The best shape of cluster for the attractive Hubbard model on a two-dimensional net with four-rings, hexagons and three sites per cell at n = 1

Spin-½ electrons move on an infinite two-dimensional lattice with sites A, B and C in each cell. Each cell's bonds, with the far end's cell offset in brackets, are of three types:
  α: A–B, B–A(1,1)
  β: B–C, C–B(1,1)
  γ: C–C(0,1)
Coordination numbers are 2 for A, and 4 for B and C.

  H = −Σ_bonds t T_ij + Σ_sites (U/2) q_i²,

with T_ij = Σ_σ (c†_iσ c_jσ + h.c.) and q_i = n_i − 1. Here t = 1 and U = −3. There is n = 1 electron per site, and e is the ground-state energy per site.

Which of these clusters of six sites gives the highest lower bound on e? Sites are named by position, so B10 is site B of cell (1,0).
  (a) B00 C00 C01 C02 C03 A11
  (b) C00 B01 C01 C02 C03 A12
  (c) A00 B00 C00 C10 B11 C11
  (d) B00 C00 B01 C01 C02 A11
  (e) C00 A01 B01 C01 C02 B12
  (f) C00 C01 A11 B11 C11 A22
  (g) A00 B00 C00 C01 A11 B11
  (h) B00 C00 C01 A11 B11 C11
  (i) B00 C00 B01 C01 A11 B11

Bounds are rounded outwards (lower ones down, upper ones up). Gaps come from the printed numbers.

Averaging a ground state over the lattice's symmetries keeps its energy and gives equivalent terms equal means. So if a cluster operator h has the same total coefficient, for each type of term, as one cell of H, then 3e = ⟨h⟩, which is at least the lowest level λ of h over all sectors of particle number and Sᶻ. Particle–hole symmetry makes a chemical potential unnecessary. A cluster's means refer to the lowest state of h, or to a mixture if there are several. A cell has two α bonds, two β bonds and one γ bond, so with the sites numbered as listed, equal weights are:
cluster | bonds | shape | weight of a bond (α, β, γ) | of a site (A, B, C)
(a) | α 16, β 12, γ 23 34 45 | path | 2, 2, 1/3 | 1, 1, 1/4
(b) | α 26, β 23, γ 13 34 45 | tree | 2, 2, 1/3 | 1, 1, 1/4
(c) | α 12, β 23 35 56, γ 46 | path | 2, 2/3, 1 | 1, 1/2, 1/3
(d) | α 16, β 12 34, γ 24 45 | tree | 2, 1, 1/2 | 1, 1/2, 1/3
(e) | α 23, β 34 46, γ 14 45 | tree | 2, 1, 1/2 | 1, 1/2, 1/3
(f) | α 34 46, β 14 45, γ 12 | tree | 1, 1, 1 | 1/2, 1, 1/3
(g) | α 12 25 56, β 23 36, γ 34 | 4-ring, two dangling sites | 2/3, 1, 1 | 1/2, 1/2, 1/2
(h) | α 14 45, β 12 25 56, γ 23 | 4-ring, two dangling sites | 1, 2/3, 1 | 1, 1/2, 1/3
(i) | α 15 56, β 12 26 34, γ 24 | 4-ring, two dangling sites | 1, 2/3, 1 | 1, 1/3, 1/2

Upper bounds come from trial states. Uncorrelated sites, filled at random so as to minimize just the on-site terms, have energy −1.5. A BCS state (on-site pair amplitudes up to 0.36) gives e ≤ −2.3386. Separate strips holding 9/10 of the bonds, in matrix-product states of bond dimension 120, give e ≤ −2.3235. A gap is the distance from a lower bound to −2.3386, relative to the energy −1.5 + 2.3386 = 0.8386 gained over the uncorrelated sites.

N lists the particle numbers in one optimal mixture, with uncertified probabilities.
cluster | equal weights | optimized weights | gap | N | seconds
(a) | −3.2153 | −3.1593 | 98% | 5 (0.097), 6 (0.807), 7 (0.096) | 0.4
(b) | −3.1940 | −3.0999 | 91% | 5 (0.09), 6 (0.83), 7 (0.08) | 0.3
(c) | −3.4411 | −3.2705 | 111% | 5 (0.02), 6 (0.96), 7 (0.02) | 0.4
(d) | −3.2453 | −3.0921 | 90% | 4 (0.33), 6 (0.34), 8 (0.33) | 0.4
(e) | −3.2120 | −3.0172 | 81% | 4 (0.22), 5 (0.11), 6 (0.34), 7 (0.11), 8 (0.22) | 0.4
(f) | −2.9136 | −2.8538 | 61% | 4 (0.264), 5 (0.104), 6 (0.264), 7 (0.104), 8 (0.264) | 0.3
(g) | −2.8462 | −2.7561 | 50% | 5 (0.05), 6 (0.90), 7 (0.05) | 0.4
(h) | −2.9545 | −2.7746 | 52% | 5 (0.155), 6 (0.691), 7 (0.154) | 0.4
(i) | −2.8246 | −2.7629 | 51% | 5 (0.09), 6 (0.82), 7 (0.09) | 0.2

Cluster (g) is best after optimization, while with equal weights (i) is best. Here a cluster with more bonds always gives the better optimized bound. Reweighting helps (e) most, by 0.1948.

The weights of (c) round to
  h = −2 T_12 − 1.28 T_23 − 0.02 T_35 − 0.7 T_56 − T_46 − 1.5 q_1² − 1.58 q_2² + 0.08 q_5² + 0.11 q_3² − 0.31 q_4² − 1.3 q_6².
With 0, 1, 2, … electrons the lowest levels are about −4.50, −5.77, −8.01, −8.65, −9.797, −9.810, −9.811, −9.810, −9.797, −8.65, −8.01, −5.77, −4.50. The proved minimum gives e ≥ −9.8115/3 = −3.2705.

The weights of (i) round to
  h = −2(T_15 + T_56)/2 − 1.78(T_12 + T_26)/2 − 0.22 T_34 − T_24 − 1.5 q_5² − 1.52(q_1² + q_6²)/2 + 0.02 q_3² − 1.16 q_2² − 0.34 q_4².
The levels are about −4.50, −5.57, −7.24, −7.54, −8.267, −8.286, −8.289, −8.286, −8.267, −7.54, −7.24, −5.57, −4.50. The proved minimum gives e ≥ −8.2893/3 = −2.7631. A separate certificate, not shown, has less rounded coefficients, and its own minimum over all particle numbers gives −2.7629.

For (g), h is the sum over rows of the coefficient times the average of the operators.
operators | equal share | mean at equal shares (uncertified) | optimized coefficient, rounded
T_ij on α bonds, total −2:
  T_12 | 1/3 | 1.52 | −0.17
  T_25 | 1/3 | 0.68 | −0.99
  T_56 | 1/3 | 1.31 | −0.84
T_ij on β bonds, total −2:
  T_23 | 1/2 | 0.73 | −1.05
  T_36 | 1/2 | 0.88 | −0.95
q_i² on A, total −1.5:
  q_1² | 1/2 | 0.74 | 0.09
  q_5² | 1/2 | 0.71 | −1.59
q_i² on B, total −1.5:
  q_2² | 1/2 | 0.66 | −0.99
  q_6² | 1/2 | 0.68 | −0.51
q_i² on C, total −1.5:
  q_3² | 1/2 | 0.60 | −1.58
  q_4² | 1/2 | 0.69 | 0.08
The terms that leave no choice add −T_34.
The levels are about −4.50, −5.59, −7.30, −7.59, −8.16, −8.268, −8.268, −8.268, −8.16, −7.59, −7.30, −5.59, −4.50. The proved minimum gives e ≥ −8.2684/3 ≥ −2.7562. A separate certificate with less rounded coefficients gives −2.7561. Equal weights let ⟨T_12⟩ exceed ⟨T_25⟩ by 0.84, and the optimum brings both to about 1.08.

The gap 0.4175 of (g) splits among the terms of H by the difference of their uncertified means:
term | coefficient per site | mean in the bound | in the best trial state | part of the gap
T_ij on α bonds | −2/3 | 1.0816 | 0.8494 | 0.1548
T_ij on β bonds | −2/3 | 0.7161 | 0.7030 | 0.0087
T_ij on γ bonds | −1/3 | 1.6359 | 0.8605 | 0.2585
q_i² on A | −0.5 | 0.7103 | 0.7621 | −0.0259
q_i² on B | −0.5 | 0.6876 | 0.6419 | 0.0229
q_i² on C | −0.5 | 0.6267 | 0.6297 | −0.0015

Two shapes can share H, each adding its own λ. Pairing (g) with (e) gives −2.6364, with (b) −2.6865, with (d) −2.6869, with (a) −2.7126 and with (i) −2.7459, and pairing it with (c), (f) or (h) gains nothing at this precision.

Result: −2.6364 ≤ e ≤ −2.3386, a gap of 36%. The lower bound comes from pairing (g) with (e), by a separate certificate that is not shown.

With U tripled, the optimized bounds become (a) −5.4393, (b) −5.3719, (c) −5.5235, (d) −5.3888, (e) −5.3104, (f) −5.2062, (g) −5.1478, (h) −5.1627 and (i) −5.1762, so the lead is unchanged.